Two-mode Dicke model of 20 + 4 qubits

Qubits with Pauli matrices X, Y, Z form groups of N = 20 and 4, and Σₛ sums over group s. They couple to two untruncated modes through q = a + a†, q′ = b + b† and yₛ = ΣₛXᵢ/√Nₛ. In units of a's quantum,
H = a†a + 4b†b + 0.5Σ₁Zᵢ + 0.75Σ₂Zᵢ + 0.3qy₁ + 0.3qy₂ − 0.6q′y₁ + 0.6q′y₂.
Enclose the ground energy E over all spin sectors, and ⟨q²⟩.

Bounds and percentage ranges are rounded outwards (lower ends down, upper ends up), and product states' energies are rounded up. Gaps and percentage errors come from the printed numbers.

With |A|² = A†A, a†a = |a − a†|²/4 + q²/4 − 1/2, so the commuting coordinates x = (q, q′, y₁, y₂) have the potential xᵀKx/4, with K = [1, 0, 0.6, 0.6; 0, 4, −1.2, 1.2; 0.6, −1.2, 0, 0; 0.6, 1.2, 0, 0]. The qubits' splittings are Δ = 1, 1.5. If each group were an oscillator (Holstein–Primakoff), the squared frequencies would be the eigenvalues of diag(1, 4, 1, 1.5)(K + diag(0, 0, 1, 1.5)), so z⁴ − 20.25z³ + 58.2z² − 38.5z + 5.2416 = 0 and z ≈ 0.184, 0.693, 2.42, 16.9. The unrounded roots estimate E as (Σ√z − 7.5)/2 − 13 ≈ −13.2823. A product state with ⟨X⟩ = 0, 0, and each mode in its best Gaussian state, gives E ≤ −13.0000. Ritz's method on 18480 permutation-symmetric states about it gives E ≤ −13.2708, a gain of C ≈ 0.271.

From below, subtract |A|²/4 for one operator A on each mode and each qubit, as if the ground state were a Gaussian in x.
For a: A = (a − a†) + 0.89q + 0.34y₁ + 0.26y₂. Its commutator leaves (0.89 − 1)/2 = −0.055.
For b: A = 2(b − b†) + 1.96q′ − 0.52y₁ + 0.46y₂. Its commutator leaves (3.92 − 4)/2 = −0.04.
For a qubit of group 1: A = −icY + 1.02(X − y₁/√20) + (0.34q − 0.25q′ + 0.8y₁ + 0.07y₂)/√20. Its own X has the weight 1.02 + (0.8 − 1.02)/20 = 1.009, so c = 1/1.009 ≈ 0.9910803 makes the commutator supply 0.5Z. In the sum over the group, Σ(X − y/√N)² = N − y² and its cross terms cancel, so the group costs 20(c² + 1.02²)/4 ≤ 10.1133.
For a qubit of group 2: A = −icY + 1.27(X − y₂/√4) + (0.3q + 0.27q′ + 0.08y₁ + 1.15y₂)/√4. Its own X has the weight 1.27 + (1.15 − 1.27)/4 = 1.24, so c = 1.5/1.24 ≈ 1.2097, and the cost is 4(c² + 1.27²)/4 ≤ 3.0763.
Let W's rows be the linear forms in x that end each A. What is left of K is
K + diag(0, 0, 1.02², 1.27²) − WᵀW = [0.0023, 0.004, 0.0014, −0.0002; 0.004, 0.023, −0.0024, 0.0054; 0.0014, −0.0024, 0.008, 0.0028; −0.0002, 0.0054, 0.0028, 0.0063].
That is positive semidefinite, with the nonzero pivots 0.0023, 0.016, 0.0057, 4.2e-4, so E ≥ −0.055 − 0.04 − 10.1133 − 3.0763 = −13.2846.

With more digits, and with parts of W left out:
restriction | lower bound | gap/C | time
no x in the modes' A (adiabatic) | −15.501 | 8.2 | 20 ms
W diagonal | −14.816 | 5.7 | 10 ms
no q or q′ in the qubits' A | −13.427 | 0.58 | 10 ms
no y in the modes' A | −13.877 | 2.2 | 10 ms
no restriction | −13.2733 | 0.0092 | 10 ms
The oscillator estimate is too low by 3.3% to 4.3% of C.

Re-optimized squares give H + 0.05q² ≥ −13.2078 and H − 0.05q² ≥ −13.3572. Subtracting E ≤ −13.2708 and dividing shows 1.26 ≤ ⟨q²⟩ ≤ 1.728 in the ground state, where a's vacuum has 1.

With one thing changed, and C taken afresh in each row:
change | product state's ⟨X⟩ | its energy | oscillator estimate | E | gap/C
mode–qubit couplings × 0.25 | 0, 0 | −13.0000000 | −13.0138126 | [−13.0137989, −13.0137955] | 2.5e-4
× 0.5 | 0, 0 | −13.000000 | −13.057335 | [−13.057076, −13.057021] | 9.6e-4
× 0.75 | 0, 0 | −13.00000 | −13.13857 | [−13.13686, −13.13647] | 0.0029
× 1.5 | 0.787, 0.378 | −14.195 | unstable | [−14.784, −14.610] | 0.42
× 2 | 0.938, 0.854 | −19.797 | unstable | [−20.286, −20.014] | 1.3
each N × 4 | 0, 0 | −52.00000 | −52.28235 | [−52.27990, −52.27908] | 0.0029
each N × 20 | 0, 0 | −260.00000 | −260.28235 | [−260.28186, −260.28166] | 7.1e-4